Ising model on the cation lattice of the Th₃P₄ structure type, with J₁, J₂, W and h

The infinite cation lattice of the Th₃P₄ structure type has sites (1,0,−2), (−2,1,0), (2,3,0), (0,−2,1), (3,0,2), (0,2,3), repeated with periods (4,4,4), (4,−4,4) and (−4,4,4), with metric R² = x² + y² + z². Each site has a spin σ = ±1, and H = Σ J σᵢσⱼ + Σ W σᵢσⱼσₖ − Σ h σᵢ, counting each pair once, with couplings labelled by symmetry class. W acts on every image of the equilateral triangle (1,0,−2), (−2,1,0), (0,−2,1) (4/3 per site).

class | R² | example | pairs per site
1 | 14 | (−2,1,0) to (0,−2,1) | 4
2 | 20 | (−2,1,0) to (2,3,0) | 2

Bound the ground-state energy per site, E₀, for (J₁, J₂, W, h) = (3, −2, −1, 5), (−6, 2, 1, 3) and (4, 2, −1, 15).

With spatial averages M = ⟨σ⟩, C = ⟨σᵢσⱼ⟩ and T = ⟨σᵢσⱼσₖ⟩, the energy per site is E = 4J₁C₁ + 2J₂C₂ + (4/3)WT − hM. An inequality that holds in every state of a small cluster can be averaged over all the cluster's symmetry images. That makes it a linear constraint on these moments in any configuration, periodic or not. Below, a, b, c, … are the values on a cluster's sites, in order, and brackets give the classes of their pairs. Each step adds a constraint that the last optimum violates, and minimizes E again. The steps were picked from a wider search, with the final certificate known.

For (3, −2, −1, 5), E = −5M + 12C₁ − 4C₂ − (4/3)T. Term by term, E ≥ −67/3 at the moments (M, C₁, C₂, T) = (1, −1, 1, 1).
On the pair a (−2,1,0), b (0,−2,1) [in class 1], L₁ = ⟨(1−a)(1−b)⟩ = 1 − 2M + C₁ ≥ 0. It was −2 at the last optimum; now linear programming gives E ≥ −52/3 at (0, −1, 1, 1).
On the equilateral triangle a (1,0,−2), b (−2,1,0), c (0,−2,1) [all pairs in class 1], ⟨(a+b+c)²⟩ = 3 + 6C₁ ≥ 1, as the sum is odd, so L₂ = 1 + 3C₁ ≥ 0. It was −2; now E ≥ −11 at (1/3, −1/3, 1, 1).
On (1,0,−2), (−2,1,0), (0,−2,1) [all pairs in class 1; abc in T], L₃ = ⟨(1−a)(1−b)(1−c)⟩ = 1 − 3M + 3C₁ − T ≥ 0. It was −2; now E ≥ −25/3 at (1/3, −1/3, 1, −1).
The certificate is E + 25/3 = (7/3)L₂ + (5/3)L₃ + 4(1 − C₂) + (1/3)(1 + T), in which no term is negative. From above, a search of periodic cells suggests σ = −1 only where z ≡ 1 mod 2 (6-site cell). Per cell 16 of 24 and 0 of 12 pairs are antiparallel, which matches the optimum, so E₀ = −25/3.
Relative to the ordering energy (a uniformly random configuration’s energy minus this one’s), 25/3, the gap went 168%, 108%, 32%, 0, and dropping one constraint reopens it to 56% (L₂) or 32% (L₃). For general couplings the multipliers are (4J₁ − h)/3 on L₂, h/3 on L₃, −2J₂ on (1 − C₂) and (4W + h)/3 on (1 + T). Varying h alone, the proof holds for 4 ≤ h ≤ 12. Below 4 the structure is beaten by σ = +1 only where y ≡ 1 mod 2 (6-site cell), with moments (−1/3, −1/3, 1, 1).

For (−6, 2, 1, 3), E = −3M − 24C₁ + 4C₂ + (4/3)T. With L₁ to L₃, E ≥ −97/3 at (1, 1, −1, −1).
On (−2,1,0), (2,3,0) [in class 2], L₄ = ⟨(1−a)(1−b)⟩ = 1 − 2M + C₂ ≥ 0. It was −2; now E ≥ −88/3 at (0, 1, −1, −1).
On (1,0,−2), (−2,1,0), (2,3,0) [ab, ac in class 1; bc in 2], (b+c−a)² ≥ 1 gives L₅ = 1 − 2C₁ + C₂ ≥ 0. It was −2; now E ≥ −73/3 at (1, 1, 1, −1).
On (1,0,−2), (−2,1,0), (0,−2,1), add these lines, whose means follow the arrows:
  −(a + b + c) → −3M
  −(ab + ac + bc) → −3C₁
  3abc → 3T
Over 2³ states the least sum is −3, so L₆ = 1 − M − C₁ + T ≥ 0. It was −2; now E ≥ −65/3 at (1, 1, 1, 1).
The certificate is E + 65/3 = (5/6)L₄ + (19/6)L₅ + (4/3)L₆ + (49/3)(1 − C₁). Take σ = +1 everywhere. Per cell 0 of 24 and 0 of 12 pairs are antiparallel, which matches the optimum, so E₀ = −65/3.
Relative to the ordering energy, 65/3, the gap went 49%, 35%, 12%, 0, and dropping one constraint reopens it to 29% (L₅) or 12% (L₆). Dropping just L₄ costs nothing. For general couplings the multipliers are (3h − 4W)/6 on L₄, (12J₂ + 4W − 3h)/6 on L₅, 4W/3 on L₆ and (3h − 12J₁ − 12J₂ − 8W)/3 on (1 − C₁). Varying h alone, the proof holds for 4/3 ≤ h ≤ 28/3. Below 4/3 the structure is beaten by σ = −1 everywhere, with moments (−1, 1, 1, −1).

For (4, 2, −1, 15), E = −15M + 16C₁ + 4C₂ − (4/3)T. With L₁ to L₆, E ≥ −31/3 at (1/3, −1/3, −1/3, −1).
On the tetrahedron a (1,0,−2), b (−1,4,−2), c (−2,1,0), d (2,3,0) [ac, ad, bc, bd in 1; ab, cd in 2], ⟨(a+b+c+d−1)²⟩ = 5 − 8M + 8C₁ + 4C₂ ≥ 1, so L₇ = 1 − 2M + 2C₁ + C₂ ≥ 0. It was −2/3; now E ≥ −23/3 at (1/3, −1/3, 1/3, −1).
On a cluster of 13 sites, optimized weights (not listed), checked on all 2¹³ states, give L₈ = 15 − 23M + 19C₁ + 2C₂ + 3T ≥ 0. It was −4/3; now E ≥ −158/21 at (2/7, −1/3, 5/21, −6/7).
The certificate is E + 158/21 = (10/21)L₂ + (139/84)L₃ + (53/14)L₇ + (3/28)L₈. Take σ = −1 only at (1,0,−2), (−1,4,−2), (4,6,−1), (6,1,0), (0,−2,1), (−5,0,2), (−3,4,2), (0,2,3), (4,2,5), with periods (8,8,0), (8,0,8), (0,8,8) (24-site cell). Per cell 64 of 96 and 20 of 48 pairs are antiparallel, and the moments are (1/4, −1/3, 1/6, −3/4), so −158/21 ≤ E₀ ≤ −89/12. The gap, (3/28)·1 = 3/28, comes from L₈ = 1. The search did not close it.
Relative to the ordering energy, 89/12, the gap went 39%, 3.4%, 1.4%, and dropping one constraint widens it to 12% (L₂), 39% (L₃), 35% (L₇) or 3.4% (L₈). The simpler choice of σ = −1 only where y − z ≡ 1 mod 4 (6-site cell) has moments (1/3, 0, −1/3, 0), so the certificate's nonzero terms are L₂ = 1 and L₈ = 20/3, and it lies (10/21)·1 + (3/28)·(20/3) = 25/21 above the lower bound.

The searches whose results were kept took 2 s.